Bounds from concavity in the two-orbital Kanamori model on the zigzag ladder at n = 5/2

Spin-½ electrons move on an infinite one-dimensional lattice. Each site i also has a second orbital, labelled i′. The bonds are of two types:
  α (first neighbours): j–(j+1), with t = 1, t′ = 0.2
  β (second neighbours): j–(j+2), with t = −1, t′ = −0.2
Each site has four bonds.

  H = Σ_bonds [−t T_ij − t′ T_i′j′] + Σ_sites [U d_i + U₂ d_i′ + ε′ n_i′ + U′ n_i n_i′ − J_H(2 S_i·S_i′ + (1/2) n_i n_i′ − P_ii′)],

with T_ij = Σ_σ (c†_iσ c_jσ + h.c.), n_i = n_i↑ + n_i↓, d_i = n_i↑ n_i↓, S_i the spin at i and P_ij = c†_i↑ c†_i↓ c_j↓ c_j↑ + h.c. Here U = 6, U₂ = 6, ε′ = 1, U′ = 3 and J_H = 1.5. There are n = 5/2 electrons per site, and e is the ground-state energy per site. Let x = −1 be the hopping on the β bonds. What do energy bounds at other values of x prove about w = ⟨∂H/∂x⟩ per site, in any ground state at x = −1?

Bounds on e and w are rounded outwards (lower ones down, upper ones up), and a tiny safety margin can shift even round values. Gaps come from the printed numbers.

Here w = −⟨T_ij on β bonds⟩, averaged over equivalent terms. The ground state at x = −1 is a trial state at any other x, so e(x) ≤ e(−1) + (x + 1)w. A lower bound at a larger x therefore limits w from below, and one at a smaller x from above.

Lower bounds come from Anderson's argument. In a symmetry-averaged state equivalent terms have equal means, so one cell of H − μ Σ (n_i + n_i′) has the same mean as any cluster operator h with the same total coefficient for each type of term. That mean is at least the lowest level of h over all particle numbers, or the sum of these if several clusters share h. The coefficients are optimized on the sites 0 1 (I) and 0 2 (II), and then on 0 1 2 3, there with T_ij and S_i·S_j allowed on further pairs, in 8 s a point. Upper bounds are from matrix-product states of bond dimension up to 56. The gap between the two is given relative to the energy that the upper bound gains over uncorrelated sites, filled at random so as to minimize just the on-site terms.

At x = −1, with sites numbered from 1 as listed, the coefficients on two sites, at μ = 10.27, round to
  h on I = −T_12 − 0.2 T_1′2′ + 0.75(P_11′ + P_22′)/2 − 1.5(S_1·S_1′ + S_2·S_2′)/2 + 3(d_1 + d_2)/2 + 3(d_1′ + d_2′)/2 + 1.13(n_1 n_1′ + n_2 n_2′)/2 − 4.64(n_1′ + n_2′)/2 − 5.14(n_1 + n_2)/2.
  h on II = T_12 + 0.2 T_1′2′ + 0.75(P_11′ + P_22′)/2 − 1.5(S_1·S_1′ + S_2·S_2′)/2 + 3(d_1 + d_2)/2 + 3(d_1′ + d_2′)/2 + 1.12(n_1 n_1′ + n_2 n_2′)/2 − 4.63(n_1′ + n_2′)/2 − 5.13(n_1 + n_2)/2.
With 0, 1, 2, … electrons the lowest levels are about 0.00, −3.57, −6.54, −8.55, −10.26, −10.568, −10.567, −10.10, −9.04 on I; 0.00, −3.57, −6.53, −8.54, −10.25, −10.557, −10.557, −10.10, −9.04 on II. The proved minima give e ≥ −10.5678 − 10.5572 + 10.27 × 2.5 = 4.550.

At x = −2, the coefficients on two sites, at μ = 9.82, round to
  h on I = −T_12 − 0.2 T_1′2′ + 0.5(P_11′ + P_22′)/2 − 1.07(S_1·S_1′ + S_2·S_2′)/2 + 2(d_1 + d_2)/2 + 3.1(d_1′ + d_2′)/2 + 0.79(n_1 n_1′ + n_2 n_2′)/2 − 4.34(n_1′ + n_2′)/2 − 4.24(n_1 + n_2)/2.
  h on II = 2 T_12 + 0.2 T_1′2′ + (P_11′ + P_22′)/2 − 1.93(S_1·S_1′ + S_2·S_2′)/2 + 4(d_1 + d_2)/2 + 2.9(d_1′ + d_2′)/2 + 1.46(n_1 n_1′ + n_2 n_2′)/2 − 4.48(n_1′ + n_2′)/2 − 5.58(n_1 + n_2)/2.
The levels are about 0.00, −3.12, −5.81, −7.82, −9.51, −9.818, −9.816, −9.57, −8.90 on I; 0.00, −4.79, −8.72, −10.49, −11.93, −12.060, −11.86, −10.05, −7.38 on II. The proved minima give e ≥ −9.8181 − 12.0601 + 9.82 × 2.5 ≥ 2.671.

The table's other lower bounds, including all those on 4 sites, come from separate certificates that are not shown. Unless stated otherwise, what follows uses the better lower bound in each row.
x | lower bound, 2 sites | lower bound, 4 sites | upper bound | uncorrelated sites | gap
−4 | −1.218 | 0.837 | – | – | –
−3 | 0.739 | 2.763 | – | – | –
−2 | 2.671 | 4.460 | 5.279 | 7.000 | 48%
−1.5 | 3.621 | 4.952 | – | – | –
−1 | 4.550 | 5.435 | 5.872 | 7.000 | 39%
−0.75 | 5.002 | 5.656 | – | – | –
−0.5 | 5.444 | 5.866 | 6.130 | 7.000 | 30%
−0.25 | 5.749 | 6.060 | – | – | –
0 | 5.945 | 6.231 | – | – | –

The chords from x = −1 are:
  to −4: w ≤ (5.872 − 0.837)/3 ≤ 1.679
  to −3: w ≤ (5.872 − 2.763)/2 ≤ 1.555
  to −2: w ≤ (5.872 − 4.460) ≤ 1.412
  to −1.5: w ≤ (5.872 − 4.952)/0.5 ≤ 1.840
  to −0.75: w ≥ (5.656 − 5.872)/0.25 ≥ −0.864
  to −0.5: w ≥ (5.866 − 5.872)/0.5 ≥ −0.012
  to −0.25: w ≥ (6.060 − 5.872)/0.75 ≥ 0.250
  to 0: w ≥ (6.231 − 5.872) ≥ 0.359
So 0.359 ≤ w ≤ 1.412, from x = 0 and −2. The trial state has 0.552 (uncertified). With two sites the range is 0.073 to 2.364. The short chord to −0.75 is not the best, and over so small a step the gap 0.437 amounts to 1.7 in w.

At x = −2 the best chords go to 0 and −4: w ≥ (6.231 − 5.279)/2 ≥ 0.476 and w ≤ (5.279 − 0.837)/2 ≤ 2.221, against 0.623 in the trial state.
At x = −0.5 the best chords go to 0 and −2: w ≥ (6.231 − 6.130)/0.5 ≥ 0.202 and w ≤ (6.130 − 4.460)/1.5 ≤ 1.114, against 0.476 in the trial state.
These two ranges overlap, so they do not prove that w changes at all. Concavity also fills in the table: e(−0.875) is at least the average of 5.435 and 5.656, so at least 5.545, and at most 5.872 + 0.125 × (1.412) ≤ 6.049.